A few dressed operators in place of all of T1 and T2: 8 electrons in 7 orbitals of maleic anhydride with its C5–O6 bond stretched to 2.85 Å

Maleic anhydride (C₄H₂O₃, SMILES O=C1C=CC(=O)O1, with its heavy atoms numbered from the left), with its C5–O6 bond stretched from 1.19 to 2.85 Å. It lies in the xy plane. Bond lengths in Å: C4–C5 1.49. We keep 8 electrons in 7 atom-centred combinations of RHF/6-31G orbitals, and freeze the other 42. They are 1 = s(O6), 2 = sp(C4→C5), 3 = sp(C5→C4), 4 = sp(C5), 5 = pz(O6), 6 = pz(C5), 7 = p(O6).

H = Σ h_pq E_pq + ½ Σ (pq|rs)(E_pq E_rs − δ_qr E_ps), where E_pq = a_p†a_q + b_p†b_q, and a and b annihilate up and down electrons. Our bounds are for this finite model, defined by these rounded integrals, with h_pq = h_qp, (pq|rs) = (qp|rs) = (rs|pq) and all others zero. Repulsion integrals under 2 were replaced by their mean field. All energies are in millihartree.
h11 = −4155, h22 = −2273, h33 = −2774, h44 = −2865, h55 = −3475, h66 = −2464, h77 = −3509, h12 = −6, h13 = 5, h14 = −8, h17 = 102, h23 = −508, h24 = −100, h34 = −113, h37 = −4, h47 = −19, h56 = 3
(11|11) = 796, (11|22) = 142, (11|33) = 173, (11|44) = 220, (11|55) = 769, (11|66) = 176, (11|77) = 769, (22|22) = 804, (22|33) = 501, (22|44) = 330, (22|55) = 141, (22|66) = 371, (22|77) = 145, (33|33) = 814, (33|44) = 547, (33|55) = 172, (33|66) = 587, (33|77) = 179, (44|44) = 673, (44|55) = 217, (44|66) = 532, (44|77) = 231, (55|55) = 800, (55|66) = 175, (55|77) = 721, (66|66) = 567, (66|77) = 182, (77|77) = 802
(15|15) = 157, (17|17) = 156, (23|23) = 14, (24|24) = 10, (26|26) = 2, (34|34) = 40, (36|36) = 60, (46|46) = 73, (47|47) = 2, (57|57) = 40
(11|17) = 2, (11|24) = 8, (11|27) = 2, (11|34) = −5, (11|37) = −2, (11|47) = 17, (11|56) = −3, (22|13) = 2, (22|14) = −2, (22|17) = −13, (22|23) = 20, (22|24) = −50, (22|27) = 2, (22|34) = 28, (22|37) = −3, (33|13) = 4, (33|14) = −6, (33|17) = −20, (33|23) = 23, (33|24) = −2, (33|34) = 33, (33|37) = −5, (33|47) = 4, (44|13) = 2, (44|14) = −6, (44|17) = −32, (44|23) = −8, (44|24) = 29, (44|34) = −5, (44|47) = 2, (55|17) = −2, (55|24) = 8, (55|27) = 2, (55|34) = −5, (55|47) = 16, (55|56) = −3, (66|13) = 2, (66|14) = −5, (66|17) = −21, (66|24) = 10, (66|34) = 15, (66|37) = −2, (66|47) = 3, (77|17) = −6, (77|24) = 9, (77|27) = 2, (77|34) = −6, (77|47) = 17, (77|56) = −3
(14|17) = 5, (15|46) = 4, (15|57) = −2, (17|24) = −2, (17|34) = 2, (17|47) = 3, (23|24) = −3, (23|34) = 7, (24|34) = −7, (26|46) = 4, (36|46) = 36

Can we bound the energy E of the lowest singlet to within 1.5 with a few well-chosen sums of cubic operators? The variational 2-RDM (two-electron reduced density matrix) lower bound, or bootstrap, is a semidefinite program. Its unknowns are the one- and two-body moments (expectation values), and it minimizes ⟨H⟩ under conditions that the true state meets. The moments that it finds, the minimizer, need not be those of any state. They can be taken real, and averaged over spin rotations and the changes of orbitals' signs that leave H unchanged. We start with the sum rules ⟨N⟩ = 8, ⟨E_pq N⟩ = 8⟨E_pq⟩ and ⟨S²⟩ = 0, and with ⟨O†O⟩ ≥ 0 for every O that removes two electrons (the P condition), adds two (Q) or moves one (G). The three-index conditions T1 and T2 are large, so we impose them only on a few chosen operators, such as eigenvectors of their matrices at the current minimizer. Each can give a separate inequality, or a row of a small matrix, which covers their combinations too. At each step we try further conditions, shortlist them by their results, and from that list keep the cheapest that meets the target, or else the cheapest that gains at least half as much as the best.

For orbital 1, say, α1 = a1†a1, β1 = b1†b1, α1′ = 1 − α1, n1 = E11, q1 = n1 − 1, S1 is its spin, and z1 and s1 project on zero and single occupation. A configuration lists the number of electrons in each orbital. The upper bound comes from a trial state, here the lowest singlet eigenvector, at −16692.38. Its main configurations, with their weights rounded down, are 2111111 26.6%, 2112200 20.4%, 2201111 10.0%, 2021111 9.3%, 2202200 7.8%, 2022200 7.0%. Numbers are computed in floating point unless they are called proved. Proved bounds are rounded outwards. Unproved energies and gains can be off by 1 in their last digit, as we round them so that they add up. Working uses the printed numbers, an expectation value given without working uses the unrounded moments, and a 0 may be a small number rounded.

Step 1. P, Q and G give −16706.98, which leaves a gap of 14.60. We show a few of the moments, rounded, in units of 10⁻³. We mostly pick ones that differ a lot from the trial state's, or that a test below depends on.
moment | meaning | trial state | minimizer
q4 | excess electrons in sp(C5) | 487 | 329
s4 | sp(C5) singly occupied | 483 | 655
s7 | p(O6) singly occupied | 505 | 685
q5q7 | excess electrons in pz(O6) times excess electrons in p(O6) | −482 | −310
S4·S7 | spin correlation of sp(C5) and p(O6) | −259 | −394
E43 | an electron from sp(C5→C4) to sp(C5) | 65 | 87
E74 | an electron from sp(C5) to p(O6) | −248 | −333
Against the trial state, the minimizer changes the terms of H that move no electrons by −14.9. Among the others, it saves most on moving an electron from sp(C5) to p(O6) (−7.4), then an electron from sp(C5→C4) to sp(C5) (−5.6), then an electron from sp(C4→C5) to sp(C5) (−2.9).

Erdahl's T1 condition is ⟨O†O + OO†⟩ ≥ 0 for any sum O of products of three annihilators. The three-body terms cancel. T2 is like T1, but for products of a creator followed by two annihilators.
We count one eigenvector for each spin multiplet, and mark the quartets with a star. T1's lowest eigenvalues are −87, −69, −66, −41, −32, −23, −9.4, −8.5. T2's lowest eigenvalues are −130, −116, −97, −89, −88*, −78, −69, −66*. The lowest eigenvector of T2 begins 0.41 a6†b7a7 − 0.38 a5†b7a7 − 0.32 a7†a7b5 + 0.27 a6†b5a5 + 0.26 b5†b7b4. These terms carry 56% of its weight, and on their own give ⟨O†O + OO†⟩ = 50, so the small terms are what makes it negative.

To find the numbered tests, we scan thousands of simple three-index inequalities at the minimizer, and pick a few that it breaks, favouring short ones with a large estimated gain.

(1) This tests the amplitude for moving a pair from pz(O6) to p(O6) with the T2 operators u = b5†a4a7 and v = b7†a4a5, writing (u,v) for ⟨u†v + vu†⟩.
(u,u) = ⟨α4β5′α7 + α4′β5α7′⟩ = ⟨β5 − α4β5 + α4α7 − β5α7⟩ = 615 − 539 + 101 − 156 = 21
(v,v) = ⟨α4α5β7′ + α4′α5′β7⟩ = ⟨β7 + α4α5 − α4β7 − α5β7⟩ = 435 + 382 − 364 − 156 = 297
(u,v) = ⟨−a7†b7†b5a5⟩ = 119
For O = 5u − 2v, (O,O) = 25(21) + 4(297) − 20(119) = −667, which is impossible. The trial state gives 624.

T2′ extends T2 by letting each of its two squares add its own single annihilators, on any of the same orbitals, to O. Three sets in braces give the orbitals for each of O's three factors. Eigenvectors halfway to the trial state are taken at the mean of its moments and the minimizer's.
A condition's cost is its number of Lagrange multipliers: one for an equation or inequality, and r(r + 1)/2 for each spin block with r rows, which makes 3724 for P, Q and G. Its gain is the rise in the bound when we add it and solve again.
To search for good orbitals for a type of condition, we estimate the gains of many choices, solve with up to three of the most promising, and list the best. Other candidates may just take the orbitals of a numbered test. In all we solve with 12 conditions, and list 11.
condition | cost | gain
lowest T1 eigenvector | 1 | 1.07
lowest T2 eigenvector | 1 | 0.64
(1) with any coefficients | 3 | 0.34
6 lowest T1 eigenvectors as separate inequalities | 6 | 1.24
6 lowest T2 eigenvectors as separate inequalities | 6 | 1.16
6 lowest T2 eigenvectors halfway to the trial state as one matrix | 13 | 1.47
6 lowest T2 eigenvectors as one matrix | 16 | 1.23
6 lowest T1 eigenvectors as one matrix | 21 | 1.65
6 lowest T1 eigenvectors halfway to the trial state as one matrix | 21 | 2.19
T2 on {5,7}†{4}{5,7} | 46 | 0.34
T2′ on the commutators [H, a_p] | 231 | 0.02
We keep the 6 lowest T1 eigenvectors as separate inequalities, and the gap falls to 13.36.

Step 2.
moment | meaning | trial state | minimizer
s4 | sp(C5) singly occupied | 483 | 592
S4·S7 | spin correlation of sp(C5) and p(O6) | −259 | −378
S5·S6 | spin correlation of pz(O6) and pz(C5) | −263 | −340
E74 | an electron from sp(C5) to p(O6) | −248 | −315
E43n4 | an electron from sp(C5→C4) to sp(C5), times electrons in sp(C5) | 70 | 98

T1's lowest eigenvalues are −38, −35, −26, −19, −14, −10, −8.3, −7.3. T2's lowest eigenvalues are −50, −47, −45, −40*, −33, −31*, −28, −28. The lowest eigenvector of T2 begins 0.36 a5†b6a4 − 0.33 a5†a6b4 − 0.28 a4†b4a4 + 0.27 a6†b6a4 − 0.27 a5†b7a5. These terms carry 46% of its weight, and on their own give ⟨O†O + OO†⟩ = 96.

(2) This tests the amplitude for moving an electron from sp(C5→C4) to sp(C5) with the T1 operators u = a4b4a6, v = a3b4a6 and w = b3a4a6.
(u,u) = ⟨α4β4α6 + α4′β4′α6′⟩ = ⟨1 − α4 − β4 − α6 + α4β4 + α4α6 + β4α6⟩ = 0
(v,v) = ⟨α3β4α6 + α3′β4′α6′⟩ = ⟨1 − α3 − β4 − α6 + α3β4 + α3α6 + β4α6⟩ = 109
(w,w) = ⟨β3α4α6 + β3′α4′α6′⟩ = ⟨1 − β3 − α4 − α6 + β3α4 + β3α6 + α4α6⟩ = 168
(u,v) = ⟨−a4†a3 + a4†a3β4 + a4†a3α6⟩ = 19
(u,w) = ⟨b4†b3 − b4†b3α4 − b4†b3α6⟩ = −29
(v,w) = ⟨−a3†b4†b3a4⟩ = 5
For O = 6u − v + w, (O,O) = 36(0) + 109 + 168 − 12(19) + 12(−29) − 2(5) = −309, which is impossible. The trial state gives 408.

We solve with 12 conditions, and list 10.
condition | cost | gain
lowest T2 eigenvector | 1 | 0.37
6 lowest T1 eigenvectors as separate inequalities | 6 | 0.72
6 lowest T2 eigenvectors as separate inequalities | 6 | 0.40
T1 on {4}{6}{3,4} | 7 | 0.38
12 lowest T1 eigenvectors as separate inequalities | 12 | 1.59
12 lowest T2 eigenvectors as separate inequalities | 12 | 0.55
6 lowest T2 eigenvectors as one matrix | 13 | 0.43
6 lowest T1 eigenvectors as one matrix | 21 | 2.18
T2 on {3,4}†{5}{4,7} | 46 | 0.53
6 lowest T1 eigenvectors in one matrix with those kept | 78 | 2.81
We keep the 12 lowest T1 eigenvectors as separate inequalities, and the gap falls to 11.77.

Step 3. The unit is now 10⁻⁴.
moment | meaning | trial state | minimizer
q7 | excess electrons in p(O6) | −2328 | −1298
S4·S7 | spin correlation of sp(C5) and p(O6) | −2587 | −3079
S5·S7 | spin correlation of pz(O6) and p(O6) | 1202 | 538
E43 | an electron from sp(C5→C4) to sp(C5) | 646 | 789
E74 | an electron from sp(C5) to p(O6) | −2484 | −2855

T1's lowest eigenvalues are −306, −260, −192, −124, −103, −78*, −76, −74*. T2's lowest eigenvalues are −318*, −303, −261, −230, −224*, −217*, −214, −185. The lowest eigenvector of T2 begins 0.58 a5†b7b4 + 0.53 a4†b7b5 + 0.33 a6†b6b5 − 0.31 a7†b5b4 + 0.26 a4†b5b4. These terms carry 89% of its weight, and on their own give ⟨O†O + OO†⟩ = −161.

(3) This tests the amplitude for moving an electron from sp(C5→C4) to sp(C5) with the T2 operators u = b4†a5a7, v = b2†a5a7 and w = b3†a5a7.
(u,u) = ⟨β4′α5α7 + β4α5′α7′⟩ = ⟨β4 − β4α5 − β4α7 + α5α7⟩ = −39, which is already impossible
(v,v) = ⟨β2′α5α7 + β2α5′α7′⟩ = ⟨β2 − β2α5 − β2α7 + α5α7⟩ = 1861
(w,w) = ⟨β3′α5α7 + β3α5′α7′⟩ = ⟨β3 − β3α5 − β3α7 + α5α7⟩ = 1621
(u,v) = ⟨b4†b2 − b4†b2α5 − b4†b2α7⟩ = 227
(u,w) = ⟨b4†b3 − b4†b3α5 − b4†b3α7⟩ = 293
(v,w) = ⟨b3†b2 − b3†b2α5 − b3†b2α7⟩ = −284
For O = 6u − v − w, (O,O) = 36(−39) + 1861 + 1621 − 12(227) − 12(293) + 2(−284) = −4730, which is impossible. The trial state gives 2337. Mixing in 4730/7067 ≈ 67% of the trial state would repair it, so alone it can close at most that much of the gap.

We solve with 11 conditions, and list 10.
condition | cost | gain
lowest T2 eigenvector | 1 | 0.52
(3) alone | 1 | 0.87
6 lowest T1 eigenvectors as separate inequalities | 6 | 0.81
6 lowest T2 eigenvectors as separate inequalities | 6 | 0.71
12 lowest T1 eigenvectors as separate inequalities | 12 | 0.90
6 lowest T2 eigenvectors as one matrix | 12 | 0.84
12 lowest T2 eigenvectors as separate inequalities | 12 | 0.77
6 lowest T1 eigenvectors as one matrix | 16 | 1.27
T2 on {3,4}†{7}{5,6} | 46 | 0.51
6 lowest T1 eigenvectors in one matrix with those kept | 237 | 3.09
We keep the 6 lowest T1 eigenvectors in one matrix with those kept, and the gap falls to 8.68.

Step 4.
moment | meaning | trial state | minimizer
S2·S3 | spin correlation of sp(C4→C5) and sp(C5→C4) | −4214 | −4257
S4·S7 | spin correlation of sp(C5) and p(O6) | −2587 | −3248
S5·S6 | spin correlation of pz(O6) and pz(C5) | −2627 | −3208
E74 | an electron from sp(C5) to p(O6) | −2484 | −2904
E63E64 | electrons from sp(C5→C4) to pz(C5) and from sp(C5) to pz(C5) | −96 | −375
Against the trial state, the minimizer changes the terms of H that move no electrons by −7.7. Among the others, it saves most on moving an electron from sp(C5) to p(O6) (−3.8), then an electron from sp(C5→C4) to sp(C5) (−2.9), then two electrons from sp(C5→C4) and sp(C5) to pz(C5) (−2.0).

T1's lowest eigenvalues are −123, −118, −87, −69, −67, −56, −51, −44. T2's lowest eigenvalues are −197, −143*, −116, −115*, −113, −105, −92, −89. The lowest eigenvector of T2 begins 0.63 a4†b5a5 − 0.36 b5†b7b5 + 0.30 a4†b7a4 − 0.30 a5†b7a5 + 0.27 b4†b7b4. These terms carry 78% of its weight, and on their own give ⟨O†O + OO†⟩ = 226.

(4) This tests the amplitude for moving two electrons from sp(C5→C4) and sp(C5) to pz(C5) with the T1 operators u = a2a3b4 and v = a2a6b6.
(u,u) = ⟨α2α3β4 + α2′α3′β4′⟩ = ⟨1 − α2 − α3 − β4 + α2α3 + α2β4 + α3β4⟩ = 10000 − 4991 − 4856 − 7159 + 4 + 3596 + 3400 = −6, which is already impossible
(v,v) = ⟨α2α6β6 + α2′α6′β6′⟩ = ⟨1 − α2 − α6 − β6 + α2α6 + α2β6 + α6β6⟩ = 10000 − 4991 − 2694 − 2694 + 1257 + 1424 + 98 = 2400
(u,v) = ⟨a6†b6†b4a3⟩ = −187
For O = 12u + v, (O,O) = 144(−6) + 2400 + 24(−187) = −2952, which is impossible. The trial state gives 2831.

We solve with 11 conditions, and list 10.
condition | cost | gain
lowest T2 eigenvector | 1 | 0.17
(4) with any coefficients | 3 | 0.09
6 lowest T1 eigenvectors as separate inequalities | 6 | 0.50
6 lowest T2 eigenvectors as separate inequalities | 6 | 0.48
12 lowest T2 eigenvectors as separate inequalities | 12 | 0.61
6 lowest T2 eigenvectors as one matrix | 13 | 0.55
6 lowest T1 eigenvectors as one matrix | 21 | 0.57
6 lowest T1 eigenvectors halfway to the trial state as one matrix | 21 | 0.94
T2 on {2,3}†{6}{2,3} | 46 | 0.13
6 lowest T1 eigenvectors in one matrix with those kept | 384 | 0.95
We keep the 6 lowest T1 eigenvectors as separate inequalities, and the gap falls to 8.18.

Step 5.
moment | meaning | trial state | minimizer
s7 | p(O6) singly occupied | 5051 | 6076
z1 | s(O6) empty | 8 | 16
S4·S7 | spin correlation of sp(C5) and p(O6) | −2587 | −3255
E74 | an electron from sp(C5) to p(O6) | −2484 | −2932
E51E64 | electrons from s(O6) to pz(O6) and from sp(C5) to pz(C5) | −9 | −332

T1's lowest eigenvalues are −65, −53, −53, −49, −49, −45, −33, −31. T2's lowest eigenvalues are −115, −92, −88, −81*, −79, −76, −72, −72*. The lowest eigenvector of T2 begins 0.40 a4†b5a5 + 0.33 a4†b4a4 + 0.26 a4†b7a7 + 0.26 b7†b7b4 − 0.20 a6†a6b4. These terms carry 44% of its weight, and on their own give ⟨O†O + OO†⟩ = 604.

(5) This tests the amplitude for moving two electrons from s(O6) and sp(C5) to pz(O6) and pz(C5) with the T2 operators u = b1†a1a6 and v = b5†a1a4.
(u,u) = ⟨α1β1′α6 + α1′β1α6′⟩ = ⟨α1′ − α1′β1′ − α1′α6 + β1′α6⟩ = 18 − 16 − 15 + 16 = 3
(v,v) = ⟨α1α4β5′ + α1′α4′β5⟩ = ⟨α4 − α1′α4 + α1′β5 − α4β5⟩ = 7033 − 6 + 17 − 5520 = 1524
(u,v) = ⟨−a6†b5†b1a4⟩ = 132
For O = 16u − v, (O,O) = 256(3) + 1524 − 32(132) = −1932, which is impossible. The trial state gives 2048.

We solve with 11 conditions, and list 10.
condition | cost | gain
lowest T1 eigenvector | 1 | 0.17
(5) with any coefficients | 3 | 0.03
6 lowest T1 eigenvectors as separate inequalities | 6 | 0.36
6 lowest T2 eigenvectors as separate inequalities | 6 | 0.36
6 lowest T2 eigenvectors as one matrix | 16 | 0.39
6 lowest T2 eigenvectors halfway to the trial state as one matrix | 16 | 0.84
6 lowest T1 eigenvectors as one matrix | 21 | 0.65
12 lowest T2 eigenvectors as one matrix | 51 | 0.86
T1 on {2}{3,6}{2,4,6} | 51 | 0.38
6 lowest T1 eigenvectors in one matrix with those kept | 567 | 1.48
We keep the 6 lowest T2 eigenvectors halfway to the trial state as one matrix, and the gap falls to 7.34.

Step 6.
moment | meaning | trial state | minimizer
s2 | sp(C4→C5) singly occupied | 5784 | 5851
s5 | pz(O6) singly occupied | 4943 | 7135
s7 | p(O6) singly occupied | 5051 | 7271
E43 | an electron from sp(C5→C4) to sp(C5) | 646 | 844
E32n3 | an electron from sp(C4→C5) to sp(C5→C4), times electrons in sp(C5→C4) | 4718 | 4688

T1's lowest eigenvalues are −89, −73, −57, −50, −44, −41, −41*, −40. T2's lowest eigenvalues are −124, −97, −92, −87*, −83*, −79, −76, −72. The lowest eigenvector of T2 begins 0.43 a4†b5a5 + 0.29 a4†b4a4 + 0.29 b7†b7b4 + 0.24 b5†b5b4 + 0.23 a4†b7a7. These terms carry 46% of its weight, and on their own give ⟨O†O + OO†⟩ = 285.

(6) This tests the amplitude for moving an electron from sp(C4→C5) to sp(C5→C4) with the T1 operators u = a2b2a3, v = a2a3b3 and w = a3a6b6.
(u,u) = ⟨α2β2α3 + α2′β2′α3′⟩ = ⟨1 − α2 − β2 − α3 + α2β2 + α2α3 + β2α3⟩ = 62
(v,v) = ⟨α2α3β3 + α2′α3′β3′⟩ = ⟨1 − α2 − α3 − β3 + α2α3 + α2β3 + α3β3⟩ = 108
(w,w) = ⟨α3α6β6 + α3′α6′β6′⟩ = ⟨1 − α3 − α6 − β6 + α3α6 + α3β6 + α6β6⟩ = 2167
(u,v) = ⟨b3†b2 − b3†b2α2 − b3†b2α3⟩ = 85
(u,w) = ⟨a6†b6†b2a2⟩ = −69
(v,w) = ⟨−a6†b6†b3a2⟩ = 94
For O = 14u − 11v + w, (O,O) = 196(62) + 121(108) + 2167 − 308(85) + 28(−69) − 22(94) = −2793, which is impossible. The trial state gives 2413. So alone it can close at most 2793/5206 ≈ 54% of the gap.

condition | cost | gain
lowest T1 eigenvector | 1 | 0.06
(6) alone | 1 | 0.12
6 lowest T1 eigenvectors as separate inequalities | 6 | 0.23
6 lowest T2 eigenvectors as separate inequalities | 6 | 0.17
6 lowest T2 eigenvectors as one matrix | 13 | 0.22
6 lowest T2 eigenvectors halfway to the trial state as one matrix | 16 | 0.49
6 lowest T1 eigenvectors as one matrix | 21 | 0.34
T2 on {2,3}†{6}{2,3} | 46 | 0.08
6 lowest T2 eigenvectors in one matrix with those kept | 51 | 0.40
6 lowest T1 eigenvectors in one matrix with those kept | 567 | 0.91
We keep the 6 lowest T2 eigenvectors halfway to the trial state as one matrix, and the gap falls to 6.85.

We stop here, at our limit of six steps.

These six additions cost 293, and fall short of the target. Leaving out each addition in turn would lose 0.00, 0.00, 4.05, 0.22, 1.27 and 0.49. For comparison, P, Q and G would leave 4.22 with all of T1 at a cost of 6958, or 2.58 with all of T2′ at a cost of 74781.

For the conditions that we kept, the Lagrange multipliers write H as a constant plus terms with nonnegative expectation values (a sum-of-squares certificate, too long to print). Rounding them and the trial state, checking in exact arithmetic and rounding the result outwards proves −16699.24 ≤ E ≤ −16692.38.
Evaluating the certificate in the trial state shows where the remaining gap is, rounded so as to add up: 1.03 in P, 0.62 in Q, 2.68 in G, 1.79 in step 3's addition, 0.26 in step 4's addition, 0.31 in step 5's addition and 0.16 in step 6's addition. The other conditions have under 0.01 each.